Binary alloy on the fcc lattice, with V₁, V₂, V₃ and W

The infinite fcc lattice consists of the integer points (x, y, z) with x + y + z even, with metric R² = x² + y² + z². Each site has an occupation n = 0 or 1, and H = Σ V nᵢnⱼ + Σ W nᵢnⱼnₖ, counting each pair once, with couplings labelled by symmetry class. A solute atom has n = 1, and a host atom n = 0. W acts on every image of the triangle (0,0,0), (1,1,0), (−1,0,1) (24 per site).

class | R² | example | pairs per site
1 | 2 | (0,0,0) to (1,1,0) | 6
2 | 4 | (0,0,0) to (2,0,0) | 3
3 | 6 | (0,0,0) to (2,1,1) | 12

Bound the least energy per site E₀ at each concentration θ from 0 to 1/2, for (V₁, V₂, V₃, W) = (20, 11, 10, −7), (4, 1, −1, 1) and (3, 1, 1, 1).

With spatial averages θ = ⟨n⟩, P = ⟨nᵢnⱼ⟩ and T = ⟨nᵢnⱼnₖ⟩, the energy per site is E = 6V₁P₁ + 3V₂P₂ + 12V₃P₃ + 24WT. An inequality that holds in every state of a small cluster can be averaged over all the cluster's symmetry images. That makes it a linear constraint on these moments in any configuration, periodic or not. Below, a, b, c, … are the values on a cluster's sites, in order, and brackets give the classes of their pairs. Coexisting domains of two structures attain the chord between their points (θ, E). Kanamori's method proves a chord to be E₀ by writing E minus the chord as a sum of nonnegative terms.

For (20, 11, 10, −7), E = 120P₁ + 33P₂ + 120P₃ − 168T. A search of periodic cells suggests these structures, with moments (θ, P₁, P₂, P₃, T):
I: the pure host; (0, 0, 0, 0, 0); E = 0
II: solute atoms only at (0,0,0), with periods (2,2,0), (2,0,2), (0,2,2) (8-site cell, space group Fm-3m); (1/8, 0, 0, 0, 0); E = 0
III: solute atoms only at (0,0,0), with periods (2,0,0), (0,2,0), (0,0,2) (4-site cell, L1₂ order); (1/4, 0, 1/4, 0, 0); E = 33/4
IV: solute atoms only where x + y − z ≡ 0 mod 3 (3-site cell, space group P-3m1); (1/3, 1/6, 0, 1/12, 1/12); E = 16
V: solute atoms only where x + 2y − z ≡ 0, 1, 2, 5 mod 8 (8-site cell, space group Cmmm); (1/2, 13/48, 1/6, 11/48, 1/6); E = 75/2

On the triangle a (0,0,0), b (1,1,0), c (−1,0,1) [bc in class 3; abc in T], L₁ = ⟨bc(1−a)⟩ = P₃ − T ≥ 0.
On the triangle a (0,0,0), b (1,1,0), c (−1,0,1) [ab, ac in class 1; abc in T], ⟨ab(1−c) + ac(1−b)⟩ = 2P₁ − 2T, so L₂ = P₁ − T ≥ 0.
Chord I–II is exact, as E = 120L₁ + 48L₂ + 72P₁ + 33P₂ ≥ 0.
On a (0,1,−1), b (2,1,−1), c (0,0,0), d (2,0,0), e (1,1,0), f (1,0,1), g (1,2,1), add these lines, whose means follow the arrows:
  −(a + b + c + d + e + f + g) → −7θ
  ac + ae + bd + be + ce + cf + de + df + ef + eg → 10P₁
  ab + cd + fg → 3P₂
  2(af + bf) + ad + ag + bc + bg + cg + dg → 10P₃
  −(ade + aeg + bce + beg + ceg + deg) − 2(acf + aef + bdf + bef) → −14T
Over 2⁷ states the least sum is −1, so L₃ = 1 − 7θ + 10P₁ + 3P₂ + 10P₃ − 14T ≥ 0.
On a (1,0,−1), b (1,−1,0), c (0,0,0), d (2,0,0), e (1,1,0), f (0,−1,1), g (1,0,1), k (0,1,1), add:
  −(a + b + c + d + e + f + g + k) → −8θ
  ab + ac + ad + ae + bc + bd + bf + bg + ce + cf + cg + ck + de + dg + eg + ek + fg + gk → 18P₁
  ag + be + cd + fk → 4P₂
  2(af + ak + bk + df + dk + ef) → 12P₃
  −2(abf + acf + ack + aek + bck + bdf + bgk + cef + dek + dfg + dgk + efg) → −24T
Over 2⁸ states the least sum is −1, so L₄ = 1 − 8θ + 18P₁ + 4P₂ + 12P₃ − 24T ≥ 0.
Chord II–III is not proved: E − (66θ − 204/23) = (108/23)L₁ + (114/23)L₃ + (90/23)L₄ + (57/23)P₂ + (432/23)P₃ ≥ 0 falls 57/92 short, at moments (4/23, 1/46, 0, 0, 0) for which no structure was found.
On a (2,1,−1), b (0,0,0), c (1,1,0), d (0,2,0), e (1,0,1), f (2,1,1), add:
  −(a + b + c + d + e + f) → −6θ
  ac + bc + be + cd + ce + cf + ef → 7P₁
  af + bd → 2P₂
  2bf + ab + ad + ae + de + df → 7P₃
  −(abc + acd + ace + cde + cdf) − 2(bcf + bef) → −9T
Over 2⁶ states the least sum is −1, so L₅ = 1 − 6θ + 7P₁ + 2P₂ + 7P₃ − 9T ≥ 0.
On the sites of L₅, add:
  −(a + b + c + d + e + f) → −6θ
  2(bc + cf) + ac + be + cd + ce + ef → 9P₁
  af + bd → 2P₂
  2bf + ab + ad + ae + de + df → 7P₃
  −(acd + ace + cde) − 2(abc + bef + cdf) − 4bcf → −13T
Over 2⁶ states the least sum is −1, so L₆ = 1 − 6θ + 9P₁ + 2P₂ + 7P₃ − 13T ≥ 0.
Chord III–IV is exact, as E − (93θ − 15) = 6L₁ + 3L₃ + 9L₅ + 3L₆ ≥ 0.
On the centred triangle a (0,1,−1), b (−1,−1,0), c (0,0,0), d (1,0,1) [ac, bc, cd in class 1; ab, ad, bd in 3; abc, acd, bcd in T], L₇ = ⟨abd(1−c) + (1−a)(1−b)(1−c)(1−d)⟩ = 1 − 4θ + 3P₁ + 3P₃ − 3T ≥ 0.
On a (2,1,−1), b (0,0,0), c (1,1,0), d (0,2,0), e (2,1,1) [ac, bc, cd, ce in 1; ae, bd in 2; ab, ad, be, de in 3], the integer N = a+b−c+d+e has ⟨N⟩ = 3θ and ⟨N²⟩ = 5θ − 8P₁ + 4P₂ + 8P₃, so (N−1)(N−2) ≥ 0 gives L₈ = 1 − 2θ − 4P₁ + 2P₂ + 4P₃ ≥ 0.
On a (2,1,−1), b (0,0,0), c (1,1,0), d (0,2,0), e (2,1,1), add:
  −(a + b + c + d + e) → −5θ
  2(cd + ce) + ac + bc → 6P₁
  ae + bd → 2P₂
  ab + ad + be + de → 4P₃
  −abc − 2(acd + bce) − 3cde → −8T
Over 2⁵ states the least sum is −1, so L₉ = 1 − 5θ + 6P₁ + 2P₂ + 4P₃ − 8T ≥ 0.
Chord IV–V is not proved: E − (129θ − 291/10) = (396/35)L₁ + (57/35)L₅ + (63/5)L₇ + (129/70)L₈ + (456/35)L₉ ≥ 0 falls 21/10 short, at moments (2/5, 1/5, 1/10, 1/10, 1/10) for which no structure was found.

The formation energies E − 105θ are −105/8 (II), −18 (III), −19 (IV) and −15 (V). A linear program at fixed θ also bounds E₀, starting from the range that the one-site moment leaves each term alone (Fréchet's inequalities). The table gives its bound at the θ of II, III, IV and V as larger clusters are admitted, and the worst gap there, relative to the 39/4 by which V beats a random arrangement with the same θ, which has E = 189/4.

θ | 1/8 | 1/4 | 1/3 | 1/2 | gap
each term alone (Fréchet) | −21 | −42 | −56 | −84 | 1246%
plus L on ≤ 3 sites | 0 | 0 | 0 | 0 | 385%
plus L on ≤ 4 sites | 0 | 0 | 8 | 24 | 138%
plus L on ≤ 5 sites | 0 | 33/8 | 163/12 | 287/8 | 42%
plus L on ≤ 6 sites | 0 | 8 | 16 | 287/8 | 17%
plus L on ≤ 7 sites | 0 | 33/4 | 16 | 287/8 | 17%
plus L on ≤ 8 sites | 0 | 33/4 | 16 | 287/8 | 17%

For (4, 1, −1, 1), E = 24P₁ + 3P₂ − 12P₃ + 24T. The candidates are:
I: θ = 0, E = 0
VI: solute atoms only where 3x + 5y − z ≡ 0 mod 12 (6-site cell, space group C2/m); (1/6, 0, 0, 1/18, 0); E = −2/3
VII: solute atoms only where x − z ≡ 0 mod 3 (3-site cell, space group Immm); (1/3, 1/18, 1/9, 1/6, 0); E = −1/3
VIII: solute atoms only where 2x + z ≡ 0, 1 mod 4 (4-site cell, chalcopyrite-like order); (1/2, 1/6, 1/3, 1/3, 1/12); E = 3

On the tetrahedron a (0,−1,−1), b (2,0,0), c (1,1,0), d (1,0,1) [bc, bd, cd in 1; ab, ac, ad in 3], N = b+c+d−a has ⟨N⟩ = 2θ and ⟨N²⟩ = 4θ + 6P₁ − 6P₃, so N(N−1) ≥ 0 gives L₁₀ = θ + 3P₁ − 3P₃ ≥ 0.
Chord I–VI is exact, as E + 4θ = 4L₁₀ + 12P₁ + 3P₂ + 24T ≥ 0.
On the regular octahedron a (1,0,−1), b (1,−1,0), c (0,0,0), d (2,0,0), e (1,1,0), f (1,0,1) [ab, ac, ad, ae, bc, bd, bf, ce, cf, de, df, ef in 1; af, be, cd in 2], N = a+b+c+d+e+f has ⟨N⟩ = 6θ and ⟨N²⟩ = 6θ + 24P₁ + 6P₂, so (N−1)(N−2) ≥ 0 gives L₁₁ = 1 − 6θ + 12P₁ + 3P₂ ≥ 0.
Chord VI–VII is exact, as E − (2θ − 1) = 4L₁₀ + L₁₁ + 24T ≥ 0.
On the regular tetrahedron a (0,0,0), b (1,1,0), c (1,0,1), d (0,1,1) [all pairs in class 1], N = a+b+c+d has ⟨N⟩ = 4θ and ⟨N²⟩ = 4θ + 12P₁, so (N−1)(N−2) ≥ 0 gives L₁₂ = 1 − 4θ + 6P₁ ≥ 0.
On the sites of L₁₁, N = a+b+c+d+e+f has ⟨N⟩ = 6θ and ⟨N²⟩ = 6θ + 24P₁ + 6P₂, so (N−2)(N−3) ≥ 0 gives L₁₃ = 1 − 4θ + 4P₁ + P₂ ≥ 0.
On a (1,0,−1), b (0,1,−1), c (0,0,0), d (2,0,0), e (1,1,0), f (0,2,0), g (1,0,1), k (0,1,1), l (2,1,1), m (1,2,1), add:
  a + b + d + f + l + m − 2e → 4θ
  −(ae + be + de + ef + el + em) → −6P₁
  −(af + al + bd + bm + dm + fl) − 2(ak + bg + cl + cm + dk + fg) → −18P₃
  2(ack + aek + bcg + beg + cel + cem + cgl + ckm + dek + dgk + efg + fgk) + abd + abf + adl + aef + ael + bde + bem + bfm + dem + dlm + efl + flm → 36T
Over 2¹⁰ states the least sum is −2, so L₁₄ = 1 + 2θ − 3P₁ − 9P₃ + 18T ≥ 0.
Chord VII–VIII is exact, as E − (20θ − 7) = (8/3)L₁₂ + 3L₁₃ + (4/3)L₁₄ ≥ 0.
The formation energies E − 39θ are −43/6 (VI), −40/3 (VII) and −33/2 (VIII). At θ = 1/2 the linear program's bound, with Fréchet's inequalities always kept, drops from 3 to 7/3 without L₁₂, 2 without L₁₃ and 1 without L₁₄. No other single L matters there.

For (3, 1, 1, 1), E = 18P₁ + 3P₂ + 12P₃ + 24T. The candidates are:
I: θ = 0, E = 0
II: θ = 1/8, E = 0
III: θ = 1/4, E = 3/4
IX: solute atoms only at (0,0,0), (1,0,1), (1,0,3), with periods (2,2,0), (2,0,2), (0,2,2) (8-site cell, space group I4/mmm); (3/8, 1/12, 1/4, 1/12, 0); E = 13/4
X: solute atoms only where y ≡ 0 mod 2 (2-site cell, L1₀ order); (1/2, 1/6, 1/2, 1/6, 0); E = 13/2

Chord I–II is exact, as E = 18P₁ + 3P₂ + 12P₃ + 24T ≥ 0.
Chord II–III is exact, as E − (6θ − 3/4) = (3/4)L₄ + (9/2)P₁ + 3P₃ + 42T ≥ 0.
On a (0,1,−1), b (2,1,−1), c (0,0,0), d (2,0,0), e (1,1,0), f (1,0,1), g (1,2,1) [ac, ae, bd, be, ce, cf, de, df, ef, eg in 1; ab, cd, fg in 2; ad, af, ag, bc, bf, bg, cg, dg in 3], N = a+b+c+d+e+f+g has ⟨N⟩ = 7θ and ⟨N²⟩ = 7θ + 20P₁ + 6P₂ + 16P₃, so (N−2)(N−3) ≥ 0 gives L₁₅ = 3 − 14θ + 10P₁ + 3P₂ + 8P₃ ≥ 0.
On a (1,0,−1), b (1,−1,0), c (0,0,0), d (2,0,0), e (1,1,0), f (0,−1,1), g (1,0,1), k (0,1,1) [ab, ac, ad, ae, bc, bd, bf, bg, ce, cf, cg, ck, de, dg, eg, ek, fg, gk in 1; ag, be, cd, fk in 2; af, ak, bk, df, dk, ef in 3], N = a+b+c+d+e+f+g+k has ⟨N⟩ = 8θ and ⟨N²⟩ = 8θ + 36P₁ + 8P₂ + 12P₃, so (N−2)(N−3) ≥ 0 gives L₁₆ = 3 − 16θ + 18P₁ + 4P₂ + 6P₃ ≥ 0.
On a (1,0,−1), b (0,1,−1), c (1,−1,0), d (2,0,0), e (−1,1,0), f (0,2,0), g (1,0,1), k (0,1,1), add:
  −6(c + d + e + f) − 8(a + b + g + k) → −56θ
  6(cd + ef) + 4(ab + gk) + 3(ac + ad + be + bf + cg + dg + ek + fk) → 44P₁
  4(ag + bk) → 8P₂
  5(ae + af + bc + bd + ck + dk + eg + fg) + 4(ak + bg) → 48P₃
  −2(abc + abd + abe + abf + cgk + dgk + egk + fgk) → −16T
Over 2⁸ states the least sum is −12, so L₁₇ = 3 − 14θ + 11P₁ + 2P₂ + 12P₃ − 4T ≥ 0.
Chord III–IX is not proved: E − (20θ − 601/140) = (107/70)L₇ + (6/35)L₁₅ + (69/140)L₁₆ + (9/35)L₁₇ + (2073/70)T ≥ 0 falls 3/70 short, at moments (13/40, 9/140, 29/140, 1/28, 0) for which no structure was found.
On a cluster of 10 sites, optimized weights (not listed), checked on all 2¹⁰ states, give L₁₈ = 17 − 68θ + 46P₁ + 8P₂ + 32P₃ + 16T ≥ 0.
Chord IX–X is exact, as E − (26θ − 13/2) = (1/8)L₁₂ + (3/8)L₁₈ + 18T ≥ 0.
The formation energies E − 57θ are −57/8 (II), −27/2 (III), −145/8 (IX) and −22 (X). At θ = 1/2 the linear program's bound drops from 13/2 to 6 without L₁₈. No other single L matters there.

The searches whose results were kept took 1 s, with candidate clusters and inequalities already listed.